Moment hierarchy for the spin-1/2 Heisenberg model on a 1/3-depleted square lattice, J = (1, 1, 1)

Spins 1/2 sit on an infinite square lattice with 1/3 of its sites removed. Its 2D cell has four sites (A1, A2, B, C), and A2(−1,1) is A2 shifted by (−1,1) cells. Each cell's five bonds form three symmetry classes:
class 1, J₁ = 1: A1–B, A2–B (making three-site paths)
class 2, J₂ = 1: A1–A2(−1,1) (making dimers)
class 3, J₃ = 1: A1–C, A2–C(0,−1) (making three-site paths)
H = Σ J Sᵢ·Sⱼ counts each bond once, with ħ = 1. Bound the ground-state energy per site, e.

Bounds and proved ranges are rounded outwards (lower ends down, upper ends up), and a tiny safety margin can shift even round values. Gaps and percentages come from the printed numbers.

Let c₁, c₂, c₃ be the means of ⟨S·S⟩ over each class. Then e = 0.5 c₁ + 0.25 c₂ + 0.5 c₃. Squares give a first bound. Their four-spin terms cancel by S×S = iS, and an unbonded pair is given its extreme S·S.
Let S be A1's spin, and L₁ the spin of B, L₂ the spin of A2(−1,1) and L₃ the spin of C. For U = −2.14 S − 0.5 L₁ − 0.21 L₂ − 0.5 L₃ + iS×(L₁ + 0.43 L₂ + L₃) and V = 1.07 + S·(L₁ + 0.43 L₂ + L₃),
  0 ≤ U†·U + V² = 4.5796 + 6.56 S·L₁ + 3.2939 S·L₂ + 6.56 S·L₃ + L₁² + 0.855 L₁·L₂ + 2L₁·L₃ + 0.182775 L₂² + 0.855 L₂·L₃ + L₃².
On average S·L₁ = c₁, S·L₂ = c₂, S·L₃ = c₃, L₁² = 0.75, L₁·L₂ ≤ 0.25, L₁·L₃ ≤ 0.25, L₂² = 0.75, L₂·L₃ ≤ 0.25 and L₃² = 0.75, so 6.56 c₁ + 3.2939 c₂ + 6.56 c₃ ≥ −1143069/160000.
Multiplying by 0.07622 gives e ≥ −0.54453 + R, with the remainder R = −0.000004 c₁ − 0.00107 c₂ − 0.000004 c₃ (rounded away from zero). Since c₁ ≤ 1/4, c₂ ≤ 1/4 and c₃ ≤ 1/4, R ≥ −0.00027. So e ≥ −0.5448.

Any state bounds e from above. These repeat a unit along the given cell vectors, perhaps with commuting or disjoint gates on top, so that interval arithmetic can evaluate them on the infinite lattice.
optimized unit | repeated by | e ≤
eight unentangled spins | (2,0) (0,1) | −0.3125 + 10⁻⁶
eight spins with 10 commuting gates exp(−iθSᶻSᶻ), one a bond, in local axes | (2,0) (0,1) | −0.4562
one 16-site cluster | (2,−1) (0,2) | −0.4510
one 16-site cluster joined by three 4-site gates | (2,0) (0,2) | −0.4767

The matrix ⟨P†Q⟩ over any list of operators is positive semidefinite in every state. A ground state averaged over symmetries keeps its energy, so entries can be equated under translations and 2 point operations, and many vanish or coincide by spin symmetries and time reversal. Optimizing over the remaining entries, or moments, is a semidefinite program, whose dual certificate is verified in interval arithmetic. Lists are centred on A1, B and C, with 1 included, and reach is the sum of an operator's sites' distances from the centre, in bonds. For example, with A1, B, A2(−1,1) as sites 0 to 2, the matrix's real part, summed over components, includes
P \ Q | S₀ | S₁ | S₂ | iS₀×S₁ | iS₀×S₂
S₀ | 3/4 | c₁ | c₂ | −c₁ | −c₂
S₁ | c₁ | 3/4 | ⟨S₁·S₂⟩ | c₁ | 0
S₂ | c₂ | ⟨S₁·S₂⟩ | 3/4 | 0 | c₂
iS₀×S₁ | −c₁ | c₁ | 0 | 3/8 − (1/2)c₁ | (1/2)⟨S₁·S₂⟩
iS₀×S₂ | −c₂ | 0 | c₂ | (1/2)⟨S₁·S₂⟩ | 3/8 − (1/2)c₂

rung | operators added (how many at each centre) | moments | e ≥ | relative gap to −0.4767 | uncertified c₁, c₂, c₃ | seconds
1 | Sᵢ to reach 1 (4+3+3) | 8 | −0.9376 | 97% | −0.75, −0.75, −0.75 | <0.1
2 | Sᵢ to reach 6 (47+47+47) | 216 | −0.9376 | 97% | −0.75, −0.75, −0.75 | 0.1
3 | Sᵢ·Sⱼ on bonds to reach 5 (13+12+12) | 273 | −0.6660 | 40% | −0.56, −0.43, −0.56 | 0.1
4 | Sᵢ×Sⱼ on bonds to reach 7 (23+20+20) | 491 | −0.5165 | 8.3% | −0.43, −0.33, −0.43 | 0.4
5 | rank-2 SᵢSⱼ on bonds to reach 5 (13+12+12) | 491 | −0.5165 | 8.3% | −0.43, −0.33, −0.43 | 0.3
6 | products of spins two steps apart to reach 2 (21+15+15) | 778 | −0.5098 | 6.9% | −0.43, −0.31, −0.43 | 0.7
7 | three-spin products to reach 3 (28+20+20) | 1351 | −0.5025 | 5.4% | −0.43, −0.29, −0.43 | 2
8 | Sᵢ·Sⱼ on bonds to reach 7 (23+20+20); Sᵢ×Sⱼ on bonds to reach 13 (69+66+66); rank-2 SᵢSⱼ on bonds to reach 7 (23+20+20); products of spins two steps apart to reach 6 (78+69+69); three-spin products to reach 6 (56+52+52) | 4455 | −0.4977 | 4.4% | −0.42, −0.29, −0.42 | 46
Rank 2 is the symmetric traceless part of the tensor product, and pairs two steps apart get all three products. Three-spin products live on connected triples, as Sᵢ(Sⱼ·Sₖ) and Sᵢ·(Sⱼ×Sₖ). The levels of a two-arm star require c₁ + c₃ ≥ −1, but rungs 1, 2 and 3 have −1.50, −1.50 and −1.12. Rung 4 has −0.86.

Starting from rung 7's −0.5025, each group of operators is either dropped or extended by one shell, and the extensions' gains were used to choose rung 8:
operators | e ≥ if dropped | next reach (how many) | moments | e ≥ if extended
Sᵢ | −0.5079 | 7 (64+61+61) | 1644 | −0.5024
Sᵢ·Sⱼ on bonds | −0.5025 | 7 (23+20+20) | 1455 | −0.5025
Sᵢ×Sⱼ on bonds | −0.5104 | 9 (37+34+34) | 1611 | −0.5014
rank-2 SᵢSⱼ on bonds | −0.5025 | 7 (23+20+20) | 1455 | −0.5025
products of spins two steps apart | −0.5033 | 4 (42+39+39) | 1695 | −0.5013
three-spin products | −0.5098 | 5 (32+28+28) | 1513 | −0.5022
Dropping Sᵢ×Sⱼ on bonds costs most, 0.0079 or 31% of that rung's gap. Adding Sᵢ·Sⱼ on bonds gained 0.2716 at first, but none of that is lost by dropping them now.

Rung 8 raises the −0.5448 worked out above to −0.4977, with a separate certificate that isn't printed. So −0.4977 ≤ e ≤ −0.4767, which is 0.1642 to 0.1852 below the unentangled state's −0.3125. Quantum Monte Carlo on 896 sites at temperature 1/40 gives an uncertified −0.4825 ± 0.0001, 72% of the way from the lower bound to the upper. Minimizing and maximizing a mean under rung 7 and e ≤ −0.4767 bounds it too.
symmetry-averaged mean | rung 8, uncertified | best trial state | proved range
c₁ | −0.424 | −0.405 | −0.490 to −0.303
c₂ | −0.294 | −0.289 | −0.484 to −0.098
c₃ | −0.424 | −0.404 | −0.490 to −0.303
S·S on A1–C(−1,0) (2 steps) | 0.178 | not run | 0.001 to 0.240
S·S on A1–A2 (2 steps) | 0.181 | not run | −0.005 to 0.247
S·S on A1–A1(1,0) (3 steps) | −0.132 | not run | −0.294 to 0.115
S·S on A1–B(0,1) (3 steps) | −0.168 | not run | not run
S·S on A1–B(−1,0) (4 steps) | 0.145 | not run | not run

At other values of J₂, rung 7 and a state with commuting gates, its repeating unit and angles chosen afresh for each row, give these bounds, beside the rung's uncertified means:
J₂ | e ≥ | e ≤ | relative gap | c₁ | c₂ | c₃ | S·S on A1–C(−1,0)
0.25 | −0.4599 | −0.4137 | 11% | −0.45 | −0.16 | −0.45 | 0.13
0.5 | −0.4714 | −0.4253 | 11% | −0.45 | −0.20 | −0.45 | 0.15
0.75 | −0.4855 | −0.4394 | 10% | −0.44 | −0.25 | −0.44 | 0.17
1.25 | −0.5224 | −0.4758 | 9.8% | −0.42 | −0.34 | −0.42 | 0.20
1.5 | −0.5451 | −0.4982 | 9.4% | −0.40 | −0.39 | −0.40 | 0.21
2 | −0.5981 | −0.5513 | 8.5% | −0.37 | −0.46 | −0.37 | 0.21